Rydberg blockade on a 22-site patch of the kagome lattice, at detuning Δ = 4

22 atoms sit on a triangular grid of spacing 1 (dots are empty):
   .   .   1   .   2
 .   .   3   4   5   6
   .   7   .   8   .
 9  10  11  12  13  14
  15   .  16   .  17
 .  18  19  20   .  21
   .   .   .  22   .
A radius of 1.3 blockades 32 pairs. No such pair may be doubly excited. In units of half the Rabi frequency, H = −Σ σˣᵢ − Δk on the allowed configurations, where k counts excited atoms and Δ = 4. Bound the lowest energy E₀.

Bounds, including those on Hψ/ψ, ⟨k⟩ and the cliques' levels, are rounded outwards (lower ones down, upper ones up). Widths come from the printed bounds.

Keeping the blockade only inside the cliques {1,3,4}, {2,5,6}, {7,10,11}, {8,12,13}, {9,15}, {14}, {16,19,20}, {17,21}, {18}, {22} enlarges the space, which can only lower the energy. Each clique is then a superatom whose drive grows as √size, with lowest level −(4 + √(16 + 4×3))/2 > −4.646, −(4 + √(16 + 4×2))/2 > −4.45 and −(4 + √(16 + 4×1))/2 > −4.237, so E₀ ≥ −5×4.646 − 2×4.45 − 3×4.237 = −44.841.

Off-diagonal elements are ≤ 0, so E₀ ≥ min Hψ/ψ for any ψ > 0 (Barta). The N(k) configurations with k excitations leave at most F(k) atoms free to be excited. Take ψ = 1.97ᵏ. Then Hψ/ψ (last column) is lowest for an excited set that leaves the most free:
k | N | such a set | its free atoms | F | −k/1.97 − 4k − 1.97F ≥
0 | 1 | {} | {1…22} | 22 | −43.34
1 | 22 | {21} | {1…16,18,19,20,22} | 20 | −43.91
2 | 199 | {14,21} | {1…12,15,16,18,19,20,22} | 18 | −44.48
3 | 963 | {14,21,22} | {1…12,15,16,18,19} | 16 | −45.05
4 | 2717 | {1,14,21,22} | {2,5…12,15,16,18,19} | 13 | −43.65
5 | 4571 | {9,14,18,21,22} | {1…8,11,12,16} | 11 | −44.21
6 | 4514 | {1,2,8,14,21,22} | {7,9,10,11,15,16,18,19} | 8 | −42.81
7 | 2487 | {1,7,9,14,18,21,22} | {2,5,6,8,12,16} | 6 | −43.38
8 | 692 | {1,7,9,14,16,18,21,22} | {2,5,6,8} | 4 | −43.95
9 | 79 | {1,7,8,9,14,16,18,21,22} | {2,6} | 2 | −44.51
10 | 2 | {1,2,7,8,9,14,16,18,21,22} | {} | 0 | −45.08
So this ψ gives E₀ ≥ −45.08. From above, ψ = 13ᵏ weights the rows by N×169ᵏ, mostly k = 9 (18.8%) and k = 10 (80.3%). The unrounded weights give ⟨k⟩ ≥ 9.792, so E₀ ≤ −(4 + 2/13)⟨k⟩ ≤ −40.67.

Now let ψ be any function of k. Barta gives E₀ ≥ −44.5 if every ratio r(k) = ψ(k+1)/ψ(k) has F(k)r(k) ≤ 44.5 − 4k − k/r(k−1). Rounding each down:
  r(0) = 44.5/22 → 2.022
  r(1) = (44.5 − 4 − 1/2.022)/20 → 2
  r(2) = (44.5 − 8 − 2/2)/18 → 1.972
  r(3) = (44.5 − 12 − 3/1.972)/16 → 1.936
  r(4) = (44.5 − 16 − 4/1.936)/13 → 2.033
  r(5) = (44.5 − 20 − 5/2.033)/11 → 2.003
  r(6) = (44.5 − 24 − 6/2.003)/8 → 2.188
  r(7) = (44.5 − 28 − 7/2.188)/6 → 2.216
  r(8) = (44.5 − 32 − 8/2.216)/4 → 2.222
  r(9) = (44.5 − 36 − 9/2.222)/2 → 2.224
and finally 44.5 − 40 − 10/2.224 ≈ 0.0036 ≥ 0. This is a tridiagonal eigenproblem with squared off-diagonals (k+1)F(k) = 22, 40, 54, 64, 65, 66, 56, 48, 36, 20. Rayleigh's upper bound replaces F(k) by its mean (k+1)N(k+1)/N(k), giving 22, 2²×199/22 ≈ 36.2, 3²×963/199 ≈ 43.6, 4²×2717/963 ≈ 45.1, 5²×4571/2717 ≈ 42.1, 6²×4514/4571 ≈ 35.6, 7²×2487/4514 ≈ 27.0, 8²×692/2487 ≈ 17.8, 9²×79/692 ≈ 9.25, 10²×2/79 ≈ 2.53.

Barta's and Rayleigh's bounds, each optimized separately, with parameters counted after symmetry and widths relative to the 2.5817 that driving provably gains below −40:
  ψ(k), from the two tridiagonal eigenvalues (10 parameters): [−44.4975, −40.7368], 146%
  a factor per excited atom (21 parameters, 0.2 s): [−42.9628, −42.5815], 15%
  × a function of k (30 parameters, 0.7 s): [−42.6915, −42.5815], 4.3%
  × a factor per free atom (45 parameters, 4 s): [−42.5841, −42.5817], 0.093%
  × pair factors at distance 2 in the blockade graph (73 parameters, 20 s): [−42.5836, −42.5817], 0.074%
  eigenvector (all 16,247 configurations): [−42.5818, −42.5817]

Eigenvectors also give E₀ ≥ −40.2336 at Δ = 3.75 and −44.9453 at 4.25. By concavity in Δ, the ground state's ⟨k⟩ lies between 4(42.5817 − 40.2336) = 9.3924 and 4(44.9453 − 42.5817) = 9.4544. So a measurement finds one of the 2 maximum independent sets with probability ≥ ⟨k⟩ − 9 ≥ 0.3924 (numerically 0.55).